Torsional levels of 1,1-dibromo-2,2-dichloroethane

Let φ be the H–C–C–H dihedral angle of 1,1-dibromo-2,2-dichloroethane (SMILES ClC(Cl)C(Br)Br). In cm⁻¹, on 2π-periodic functions,

H = −F d²/dφ² + V, F = 0.141, V = 1678 + 695 cos φ + 671 cos 2φ + 1536 cos 3φ + 52 cos 4φ − 51 cos 5φ.

V was fitted to MP2/def2-TZVP energies along a relaxed scan (rms error 20 cm⁻¹), and F to the inverse reduced moment of inertia; the rounded numbers define H. Let E₀ < E₁ < … be the levels whose states are even in φ. Bound the ground level E₀ and the spacings above it, and find what they prove about the shape of 1,1-dibromo-2,2-dichloroethane. All claims are about this model, not about experiment.

Bounds, including derived ones, the tabulated min U and any figure marked "at least" or "at most", are rounded outwards (lower ones down, upper ones up). Percentages come from the printed numbers.

Between 0° and 180°, V peaks at 0° (4581.0) and 121° (2531.5). The well at 66° has V = 0.7449 and V″ = 15778.95, so its harmonic quantum is √(2·0.141·15778.95) = 66.7058 and its harmonic ground level 34.0978. The well at 180° has V = 221.0000 and V″ = 9728.000, so its harmonic quantum is √(2·0.141·9728.000) = 52.3765 and its harmonic ground level 247.1883.

For any S(φ), Barta's inequality with exp S gives E₀ ≥ min U, where U = V − 0.141(S″ + S′²). A cosine series S makes U a polynomial in cos φ, whose minimum is checked by Sturm's theorem.

S = 60.7 cos φ − 38 cos 2φ gives U ≈ 1011.0 + 1354.0 cos φ + 909.3 cos 2φ + 885.5 cos 3φ + 459.2 cos 4φ − 51.0 cos 5φ, with the minima 18.7 at 66° and 19.1 at 151°.

S = 17.763 cos φ − 24.212 cos 2φ − 19.134 cos 3φ gives a U with the minima 33.892 at 64°, 33.894 at 69° and 229 at 180°.

S = 54.2892 cos φ − 48.8239 cos 2φ − 9.1095 cos 3φ − 3.1435 cos 4φ gives a U with the minima 33.9353 at 64°, 33.9363 at 69° and 33.9484 at 154°.

cosines in S | best min U found | distance to the upper bound 34.007803, relative to the zero-point energy 33.3 | time
1 | 0.7 | 100% | 70 ms
2 | 18.7 | 46% | 100 ms
3 | 33.89 | 0.35% | 200 ms
4 | 33.935 | 0.22% | 300 ms
6 | 34.00697 | 0.0025% | 700 ms

Excited levels need another argument. Keep cos mφ for m ≤ M. Within the omitted waves H ≥ 0.141m², and only the first 5 of them couple back, so a finite matrix bounds every level from below. That floor passes E₄ only from m ≈ √(247.1/0.141) = 41.9. The upper ends are Ritz values, and the results after this table use M = 110. Rows that would repeat the one above are left out.

M | E₀ | E₄ | time
22 | [−503, 44] | [95, 430] | 20 ms
44 | [−292, 35] | [102, 248] | 50 ms
66 | [34.007711, 34.007805] | [231, 248] | 80 ms
88 | [34.007802, 34.007803] | [247.125240, 247.125241] | 100 ms

In this table Barta's bound with 4 cosines is passed at M = 66. The lowest harmonic level, 34.0978, is too high by at least 0.089.

With E₁ in [100.3467, 100.3468], the spacing E₁ − E₀ is 66.338 to 66.339. The same truncation works in the other sector, where the bounds are subtracted before rounding. Among sin mφ, the lowest level is at most 4×10⁻⁸ above E₀. E₀ is about 2497.5 below the lowest peak, at 121°.

Which levels belong to the well at 180°? A Ritz vector's residual, over the certified distance to the neighbouring levels, bounds the error in any probability (Davis–Kahan), here by 2×10⁻⁷. The weights from 121° to 180°, with its symmetric images, are:

level | energy | weight
E₀ | [34.007802, 34.007803] | ≤ 0.001
E₁ | [100.3467, 100.3468] | ≤ 0.001
E₂ | [166.3160, 166.3161] | ≤ 0.001
E₃ | [231.9119, 231.9120] | ≤ 0.001
E₄ | [247.125240, 247.125241] | ≥ 0.999

So E₄ is the first of these levels to lie mostly in that range, and it is below the well's rim, 2531.5. That conformer of 1,1-dibromo-2,2-dichloroethane is 213.11 to 213.12 cm⁻¹ above the ground level. Against the well at 66°, the minima alone would say 220.26, and the harmonic levels 213.09.

Gaps and ratios use the printed bounds unless stated. Intermediate decimals and uncertified values are each rounded from full precision, but the harmonic levels and the differences between wells use the printed ones.